A band-filling lower bound for the attractive Hubbard model on the square lattice at n = 2/3

Spin-½ electrons move on an infinite two-dimensional lattice. The bond vectors, in the lattice basis, are (1,0), (0,1). Each site has four bonds.

  H = −Σ_bonds t T_ij + Σ_sites U d_i,

with T_ij = Σ_σ (c†_iσ c_jσ + h.c.), n_i = n_i↑ + n_i↓ and d_i = n_i↑ n_i↓. Here t = 1 and U = −4. There are n = 2/3 electrons per site, and e is the ground-state energy per site. How well does Pauli's principle for the Hubbard operators bound e?

Bounds are rounded outwards (lower ones down, upper ones up). Gaps and percentages come from the printed numbers.

All sites are equivalent, so a ground state averaged over lattice symmetries and spin rotations has ⟨n_iσ⟩ = 1/3. Split c_σ into ξ_σ = c_σ(1 − n_−σ) and η_σ = c_σ n_−σ. Their mean anticommutators are 2/3 and 1/3, with no cross term. On a site Σ_σ η†η = 2d and ξ†η = 0, so for any μ and λ, H − μN is a quadratic form in (ξ, η). Each level ε of the hopping matrix gives it the block [[ε − μ, ε − λ], [ε − λ, ε − μ − 2]]. Since 0 ≤ A†A ≤ {A, A†} for any sum A of these operators, the matching block of occupations lies between 0 and diag(2/3, 1/3). Its least energy f is the sum of the negative eigenvalues of that diagonal matrix times the form's block. They solve E² − τE + D = 0, with τ the product's trace and D its determinant. With both spins,
  e ≥ (2/3)μ + 2 avg f(ε),
where avg is the mean over the levels.

The band is ε = −2 cos k₁ − 2 cos k₂. Let w sum the products of t over the walks of j steps from the origin to each site. By j:
    1: 1 on (−1,0), (0,−1), (0,1), (1,0). Σw² = 4.
    2: 4 on (0,0); 2 on (−1,−1), (−1,1), (1,−1), (1,1); 1 on (−2,0), (0,−2), (0,2), (2,0). Σw² = 36.
    3: 9 on (−1,0), (0,−1), (0,1), (1,0); 3 on (−2,−1), (−2,1), (−1,−2), (−1,2), (1,−2), (1,2), (2,−1), (2,1); 1 on (−3,0), (0,−3), (0,3), (3,0). Σw² = 400.
    4: 36 on (0,0); 24 on 4 sites; 16 on 4 sites; 6 on 4 sites; 4 on 8 sites; 1 on 4 sites. Σw² = 4900.
    5: 100 on 4 sites; 50 on 8 sites; 25 on 4 sites; 10 on 8 sites; 5 on 8 sites; 1 on 4 sites. Σw² = 63504.
    6: 400 on (0,0); 300 on 4 sites; 225 on 4 sites; 120 on 4 sites; 90 on 8 sites; 36 on 4 sites; 20 on 4 sites; 15 on 8 sites; 6 on 8 sites; 1 on 4 sites. Σw² = 853776.
The moment M_j = avg ε^j is (−1)^j w at the start, and M_2j = Σw². So M_2 = 4, M_4 = 36, M_6 = 400 and M_8 = 4900, and odd ones vanish.

A site's |t| add up to 4, so x = ε/4 lies in [−1, 1], and any polynomial p(x) ≤ f there gives a bound. It suffices that p ≤ 0, p ≤ τ and p² − τp + D ≥ 0, which exact root isolation confirms. The mean of x^j is M_j/4^j, shown rounded where it is long.
  μ = −1.7, λ = −0.4: τ = ε + 31/30, D = (2/15)ε − 67/450, p = −1.794x² + 1.3x − 0.236, and −17/15 + 2(−0.236 − 1.794 × 0.25) gives e ≥ −2.5024.
  μ = −1.9, λ = −0.7: τ = ε + 37/30, D = (4/45)ε − 34/225, p = 0.313x⁴ + 0.695x³ − 1.745x² + 0.891x − 0.155, and −19/15 + 2(−0.155 − 1.745 × 0.25 + 0.313 × 0.14063) gives e ≥ −2.3612.
  μ = −1.9, λ = −0.8: τ = ε + 37/30, D = (2/45)ε − 83/450, p = 0.406x⁶ − 1.008x⁵ − 0.16x⁴ + 1.848x³ − 1.562x² + 0.594x − 0.143, and −19/15 + 2(−0.143 − 1.562 × 0.25 − 0.16 × 0.14063 + 0.406 × 25/256) gives e ≥ −2.2994.
For the last, with each entry rounded from its exact value:
ε | τ | D | roots | f | p
−4 | −2.767 | −0.362 | −2.892, 0.125 | −2.892 | −2.893
−3 | −1.767 | −0.318 | −1.931, 0.165 | −1.931 | −1.986
−2 | −0.767 | −0.273 | −1.032, 0.265 | −1.032 | −1.034
−1 | 0.233 | −0.229 | −0.376, 0.609 | −0.376 | −0.418
0 | 1.233 | −0.184 | −0.135, 1.368 | −0.135 | −0.143
1 | 2.233 | −0.140 | −0.061, 2.294 | −0.061 | −0.065
2 | 3.233 | −0.096 | −0.029, 3.263 | −0.029 | −0.041
3 | 4.233 | −0.051 | −0.012, 4.245 | −0.012 | −0.014
4 | 5.233 | −0.007 | −0.001, 5.235 | −0.001 | −0.025

Upper bounds come from trial states. Uncorrelated sites, filled at random so as to minimize just the on-site terms, have energy −4/3. A BCS state (on-site pair amplitudes up to 0.31) gives e ≤ −2.0635. Separate strips holding 7/8 of the bonds, in matrix-product states of bond dimension 50, give e ≤ −1.9820. A gap is the distance from a lower bound to −2.0635, relative to the energy −4/3 + 2.0635 ≈ 0.7302 gained over the uncorrelated sites.

Higher degrees use longer walks:
highest degree allowed | μ | λ | lower bound | gap | seconds
2 | −1.7 | −0.4 | −2.5024 | 60% | 0.2
4 | −1.9 | −0.7 | −2.3612 | 41% | 0.1
6 | −1.9 | −0.8 | −2.2994 | 32% | 0.2
8 | −1.87 | −0.71 | −2.2680 | 28% | 0.2
12 | −1.81 | −0.66 | −2.2599 | 27% | 0.3
16 | −1.82 | −0.65 | −2.2583 | 27% | 0.4
24 | −1.82 | −0.66 | −2.2577 | 27% | 0.7

Bounding the two parts of H separately gives −1.5107 for the free band (at degree 24) and −4/3 for the on-site term, or −2.8441 together, a gap of 107%. The table's last row closes 75% of that. With λ = μ, so that no multiple of ξ†η = 0 is added to H − μ Σ c†c, degree 24 gives −2.6231 in place of −2.2577.

Anderson's bound instead spreads one cell of H − μN over equivalent terms of an operator h on the sites 00 01 02 10 11 12, numbered from 1, and takes its lowest level over all particle numbers. Sites are named by position, so 10 is the site at (1,0). The best weights, at μ = −2.68, round to
  h = −1.26(T_12 + T_23 + T_45 + T_56)/4 − 0.25(T_14 + T_36)/2 − 0.49 T_25 − 0.6(d_1 + d_3 + d_4 + d_6)/4 − 3.4(d_2 + d_5)/2 + 0.66(n_1 + n_3 + n_4 + n_6)/4 + 2.02(n_2 + n_5)/2.
With 0, 1, 2, … electrons the lowest levels are about 0.00, −0.23, −0.674, −0.651, −0.694, −0.648, −0.692, −0.48, −0.31, −0.01, 0.15, 0.91, 1.36. The proved minimum gives e ≥ −0.6938 − 2.68 × 2/3 ≥ −2.4805. Keeping more decimals of the minimum gives −2.4804.
Below, n varies, and new upper bounds are from mean-field states.
n | separate parts | degree 24 | cluster | upper bound
1/4 | −1.3205 | −0.9931 | −1.1270 | −0.9046
1/2 | −2.3207 | −1.8000 | −2.0121 | −1.6395
2/3 | −2.8441 | −2.2577 | −2.4804 | −2.0635
3/4 | −3.0699 | −2.4666 | −2.6982 | −2.2599
1 | −3.6374 | −3.0257 | −3.2801 | −2.7969
The cluster never beats the degree-24 bound here.

Result: −2.2577 ≤ e ≤ −2.0635, a gap of 27%. The lower bound comes from band filling at degree 24, by a separate certificate that is not shown.